Delsarte–Yudin and Cohn–Woo three-point bounds for 17 axes on ℝP⁵ with the Riesz repulsion 1/r⁵

N = 17 undirected axes in ℝ⁶ act as classical particles. Two at an angle θ have the distance r = sin θ. The energy E sums 1/r⁵ over all 136 pairs, and E₀ is its minimum.

Bounds are rounded outwards (lower ones down, upper ones up). The percentages that pairs and triples leave or close come from the printed bounds.

With t = cos²θ, a pair has f(t) = 1/(1 − t)^(5/2). The zonal polynomials of ℝP⁵ are P₁ = (6t − 1)/5, P₂ = (80t² − 48t + 3)/35, P₃ = (112t³ − 120t² + 30t − 1)/21, P₄ = (2304t⁴ − 3584t³ + 1680t² − 240t + 5)/165, … By the addition theorem, each structure factor S_k = 1 + (2/17) Σ_pairs P_k(t) is a sum of squares. For h = Σ c_k P_k,
E = 144.5 c₀ − 8.5 h(1) + Σ_pairs (f − h) + 8.5 Σ_(k≥1) c_k S_k,
so E₀ ≥ 144.5 c₀ − 8.5 h(1) if h ≤ f and c₁, c₂, … ≥ 0.

Where should h touch f? The uniform moments are ⟨t^j⟩ = 1/6, 1/16, … If S₁ to S_m vanished, a particle's 16 partners would have Σ t^j = 17⟨t^j⟩ − 1 = 11/6, 1/16, … up to j = m. Rule m, the Gauss or Radau quadrature for these sums, puts w partners at each root t of a polynomial. As f's derivatives are nonnegative, its Hermite interpolant there is an h ≤ f. Each has c_k ≥ 0, and proves E₀ ≥ 8.5 Σ w f. The last column is the rule's own 1 + Σ w P_(m+1)(t), which no real configuration can make negative. All entries are calculated from the unrounded t and w.
m | polynomial | t (w) | f(t) | lower bound | S_(m+1)
1 | 96t − 11 | 0.115 (16) | 1.356 | 184.361 | 0.34
At m = 2 the rule needs w = −38 at t = 0. Rule 1 has S₃ = 1.8, S₄ = 0.47, S₅ = 1.2, S₆ = 1.0, S₇ = 0.85, and nothing negative up to k = 12, so by duality those degrees add nothing.

The tangent at t = 0.11 is, to 5 decimals,
h = 1.33821 + 3.75902(t − 0.11)
= 0.92472 + 3.75902t
= 1.55122 + 3.13252 P₁.
Here f − h = (t − 0.11)² f⁽²⁾(ξ)/2 ≥ 0, h(1) = 4.68374 and E₀ ≥ 184.33.

Rule 1 needs equiangular axes with Σ_z (x·z)(z·y) = (17/6) x·y. Among the 15 triangles on a pair, positive minus negative products of cosines would number (5/6)/√t = 2.4618, so 8.7309 would be positive, which isn't an integer. About one particle, each of its partners would see others at azimuthal cosines 0.253 (×8.731), −0.512 (×6.269), so (from the unrounded values) their structure factors on S⁴ would start 0, 0, 0.53, 0.25, 2.13, 1.64.

For three distinct particles x, y, z let u = x·y, v = x·z, p = y·z − uv and q = (1 − u²)(1 − v²). The zonal polynomials of the azimuths about x become Q₀ = 1, Q₁ = p, Q₂ = (5p² − q)/4, Q₃ = (7p³ − 3pq)/4, Q₄ = (21p⁴ − 14p²q + q²)/8, Q₅ = (33p⁵ − 30p³q + 5pq²)/8, … Averaged over triples, for i, j of the parity of k, M_k[i, j] = 15⟨u^i v^j Q_k⟩ + ⟨u^(i+j) (1 − u²)^k⟩ is positive semidefinite, by the same addition theorem, and the Gram determinant requires q ≥ p². A semidefinite program adds this up to total degree D, and interval arithmetic verifies its bound (D = 20 lost precision and is left out).
D | moments | nearest shells t (w) with w > 0.06, uncertified | lower bound | seconds
8 | 14 | 0.11 (16) | no gain | 0.1
12 | 33 | 0.11 (16) | no gain | 0.3
16 | 63 | 0.11 (16) | no gain | 0.8

The best of 1000 numerical descents has, numerically, 2 kinds of site (16 + 1). Its pairs lie at t = 0.096 (×80), 0.138 (×16), 0.144 (×40), where f = 1.288, 1.450, 1.474 (at the unrounded t). Its verified energy gives 184.361 ≤ E₀ ≤ 185.220. Pairs alone leave 0.46% of the upper bound. Triples close 0% of that at D = 8, 0% at D = 12 and 0% at D = 16, leaving 0.46%.